The one-dimensional soft-Coulomb model of [He–H–He–H]²⁺

Four electrons on a continuous line repel by w(r) = 1/√(r² + 1), in atomic units. Fixed nuclei of charges 2, 1, 2 and 1 at x = −3, −1, 1 and 3 attract each with v(x) = −2/√((x + 3)² + 1) − 1/√((x + 1)² + 1) − 2/√((x − 1)² + 1) − 1/√((x − 3)² + 1). E is the lowest singlet, and E′ the lowest triplet. Nuclear repulsion is not included.

Bounds, including those on v, orbital energies and Onsager's cost, are rounded outwards (lower ones down, upper ones up). Gaps and the percentage recovered come from the printed numbers.

Cutting the line at ±11 with Neumann conditions can only lower E, and v ≥ −0.585 outside. With one, two, three or four electrons out there, their repulsion dropped and the rest bounded as below, the energy is at least −7.404 − 0.585 = −7.989, −5.498 − 2 × 0.585 = −6.668, −3.020 − 3 × 0.585 = −4.775 or −4 × 0.585 = −2.340. So a lower bound for |x| < 11 holds on the whole line, up to −7.989.

At the nuclei, v(−3) = −2 − 1/√5 − 2/√17 − 1/√37 = −3.097, v(−1) = −2/√5 − 1 − 2/√5 − 1/√17 = −3.031, v(1) = −2/√17 − 1/√5 − 2 − 1/√5 = −3.379 and v(3) = −2/√37 − 1/√17 − 2/√5 − 1 = −2.466. Inside the cuts, orbitals 1 to 5 have energies of at least −3.020, −2.739, −2.328, −1.931, −1.527. Dropping w gives E ≥ −2 × 3.020 − 2 × 2.739 = −11.518.

Onsager: w is positive definite, so the four electrons with countercharges 1.2, 0.9, 1.2 and 0.6 at −3, −1, 1 and 3 have energy ≥ 0, self-terms included. In place of their repulsion, v becomes −0.8/√((x + 3)² + 1) − 0.1/√((x + 1)² + 1) − 0.8/√((x − 1)² + 1) − 0.4/√((x − 3)² + 1), at a cost of ½(4 + 1.2² + 0.9² + 1.2² + 0.6²)w(0) + 2.88w(2) + 1.98w(4) + 0.72w(6) ≤ 5.912. The new levels inside the cuts give E ≥ −2 × 0.991 − 2 × 0.825 − 5.912 = −9.544, recovering 73% of w's effect (about 2.69).

A preliminary trial state gives E ≤ −8.82. Bazley's inequality w ≥ P[P(w + c)⁻¹P]⁻¹P − c holds for any projection P and shift c > 0. If P keeps the orbital products with energy under the cutoff −8.82 + 6c, all others stay at or above −8.82, and a finite matrix gives the bound. Projected singly, the pairs in the orbitals (1,1,2,2), even or odd under exchange, would trade means for harmonic means:
pair | number | ⟨w⟩ | 1/⟨1/(w + 0.1)⟩ − 0.1
(1,1) even | 1 | 0.651 | 0.563
(1,2) odd | 3 | 0.486 − 0.126 ≈ 0.360 | 0.325
(1,2) even | 1 | 0.486 + 0.126 ≈ 0.612 | 0.510
(2,2) even | 1 | 0.562 | 0.432
First order is about −11.518 + 0.651 + 3 × 0.360 + 0.612 + 0.562 ≈ −8.613. The cutoff −8.22 keeps 126 singlets and gives −8.832. The best trial state's main configurations in the first eight orbitals have these uncertified weights.
orbitals | energy | in that matrix's lowest state | in the best trial state
(1,1,2,2) | −2 × 3.020 − 2 × 2.739 = −11.518 | 0.7773 | 0.7738
(1,2,2,3) | −3.020 − 2 × 2.739 − 2.328 = −10.826 | 0.1071 | 0.1065
(1,1,2,4) | −2 × 3.020 − 2.739 − 1.931 = −10.710 | 0.0778 | 0.0792
(1,1,3,3) | −2 × 3.020 − 2 × 2.328 = −10.696 | 0.0084 | 0.0089
(1,2,2,4) | −3.020 − 2 × 2.739 − 1.931 = −10.429 | 0.0061 | 0.0065
(1,1,2,3) | −2 × 3.020 − 2.739 − 2.328 = −11.107 | 0.0054 | 0.0051
(1,2,2,5) | −3.020 − 2 × 2.739 − 1.527 = −10.025 | 0.0040 | 0.0042
all others | – | 0.0139 | 0.0158

Rayleigh–Ritz with walls at ±11 gives upper bounds, and gaps are relative to w's effect, 2.69.
c | cutoff | Neumann states | lower | upper | gap | time
0.1 | −8.22 | 126 | −8.8320 | −8.8222 | 0.36% | 80 ms
0.3 | −7.02 | 402 | −8.8266 | −8.8233 | 0.12% | 0.20 s
0.5 | −5.82 | 1024 | −8.8250 | −8.8236 | 0.052% | 0.77 s
With fewer states, Neumann cuts at ±5 give −8.866 inside but only −9.011 outside, and walls there give −8.785. Neumann cuts at ±7 give −8.827 inside and −8.402 outside, and walls there give −8.823. Altogether −8.8250 ≤ E ≤ −8.8236.

The same method encloses the other state.
state | bound without w (inside the cuts) | main orbitals and weight | lower | upper | minus E
lowest triplet | −11.107 | (1,1,2,3), 76% | −8.5411 | −8.5398 | [0.2825, 0.2852]

Moving the four nuclei gives:
spacings | nuclear repulsion | that plus E | E′ − E
1, 1, 1 | 6w(1) + 5w(2) + 2w(3) = 7.1112 | [−3.8103, −3.8078] | [0.4757, 0.4841]
1.5, 1.5, 1.5 | 6w(1.5) + 5w(3) + 2w(4.5) = 5.3432 | [−4.4220, −4.4202] | [0.3643, 0.3705]
2, 2, 2 | 6w(2) + 5w(4) + 2w(6) = 4.22476 | [−4.6003, −4.5988] | [0.2825, 0.2852]
2.5, 2.5, 2.5 | 6w(2.5) + 5w(5) + 2w(7.5) = 3.4733 | [−4.6221, −4.6190] | [0.2242, 0.2316]
3.5, 3.5, 3.5 | 6w(3.5) + 5w(7) + 2w(10.5) = 2.5451 | [−4.5476, −4.5420] | [0.1423, 0.1534]
So along this path the total has a local minimum between (2, 2, 2) and (3.5, 3.5, 3.5).